Stability against breakup of a negative biexciton with hole masses 5 and 1 and electron mass 2 in a plane

Five point charges move in a continuous plane, with H = Σ pᵢ²/2mᵢ + Σᵢ<ⱼ qᵢqⱼ/rᵢⱼ and ħ = 1. Particles 1 to 5 have charges +1, −1, −1, −1, +1 and masses 5, 2, 2, 2, 1. E is the bottom of the spectrum, at zero total momentum. No exclusion principle is imposed, as if identical particles were bosons or all had different internal states. Labels such as 12 name groups of particles. Is there a bound state, and by how much?

All bounds are rounded outwards (lower ones down, upper ones up). Percentages come from the printed numbers and, except the first trial function's, are rounded down.

By the HVZ theorem the continuum starts at the lowest breakup into two fragments. A trial energy proves binding only against lower bounds on those. A fragment with no attraction counts as 0, and a pair with attraction −g/r and ν = 1/mᵢ + 1/mⱼ has −2g²/ν. Triples are bounded below by a verified local energy (Barta) or by their pairs, and quadruples by a splitting into triples. Upper bounds come from Gaussians or from their own breakups. Rounded outwards:
12, 13, 14: g = 1, ν = 0.7, energy [−2.8572, −2.8571]
25, 35, 45: g = 1, ν = 1.5, energy [−1.3334, −1.3333]
123, 124, 134: [−3.2056, −3.1826], at least 11% below its pair 12
125, 135, 145: [−2.8660, −2.8572], not shown to be below its pair 12
235, 245, 345: [−1.5287, −1.5181], at least 13% below its pair 25
1234: [−4.2975, −3.1826]
1235, 1245, 1345: [−5.2980, −4.5984]
2345: [−2.0364, −1.5181]

The breakups, up to symmetry, are:
fragments | their charges | energy
1235 + 4 | 0, −1 | [−5.2980, −4.5984]
123 + 45 | −1, 0 | [−4.5390, −4.5159]
235 + 14 | −1, 0 | [−4.3859, −4.3752]
1234 + 5 | −2, +1 | [−4.2975, −3.1826]
125 + 34 | +1, −2 | [−2.8660, −2.8572]
2345 + 1 | −2, +1 | [−2.0364, −1.5181]
234 + 15 | −3, +2 | 0
The lowest is 1235 + 4.

A first trial function is exp(−Σ aᵢⱼrᵢⱼ²), with a₁₂ = a₁₃ = a₁₄ = 0.68, a₂₅ = a₃₅ = a₄₅ = 0.25 and the rest zero. Its kinetic energy is Σaν ≈ (3 × 0.68 × 0.7 + 3 × 0.25 × 1.5) ≈ 2.55. Each ⟨1/r⟩ is √(2π/Ω), where Ω is the pair's resistance in a network of conductances aᵢⱼ: Ω₁₂ = Ω₁₃ = Ω₁₄ = 1.207, Ω₁₅ = 1.824, Ω₂₃ = Ω₂₄ = Ω₃₄ = 2.151, Ω₂₅ = Ω₃₅ = Ω₄₅ = 2.050. The potential energy is −3 × 2.282 + 1.856 + 3 × 1.709 − 3 × 1.751 ≈ −5.12. The total, about −2.57, is 51% short of −5.2980.

Sums of such Gaussians, symmetrized and with every aᵢⱼ locally optimized as a random search adds terms, under a growing cap on their widths, give in ball arithmetic the upper bounds U. Margins are relative, and rounded down.
Gaussians | U | margin below −5.2980 | below −4.5984 (no proof) | seconds
1 | −3.78 | −28.7% | −17.8% | 0.03
4 | −4.65 | −12.3% | 1.12% | 0.1
12 | −5.00 | −5.63% | 8.73% | 0.9
35 | −5.0824 | −4.07% | 10.5% | 2.7
100 | −5.0992 | −3.76% | 10.8% | 8.8
300 | −5.1017 | −3.71% | 10.9% | 51

The best U is 0.50 below the fragments' own upper bound, but two upper bounds prove nothing. Binding stays unproved until 1235 + 4 can be shown to lie above −5.1017. A separate splitting of H into triples gives E ≥ −7.573, so the binding energy is at most 2.98.

In the last trial state (⟨1/r⟩ is rounded so as to raise the energy, and ⟨r⟩ is uncertified):
pairs | qᵢqⱼ | ⟨1/r⟩ | ⟨r⟩ | ⟨r⟩ of the pair alone
12, 13, 14 | −1 | 3.3499 | 0.715 | 0.350
15 | +1 | 1.7278 | 0.910 | –
23, 24, 34 | +1 | 1.4809 | 1.06 | –
25, 35, 45 | −1 | 2.1079 | 0.921 | 0.750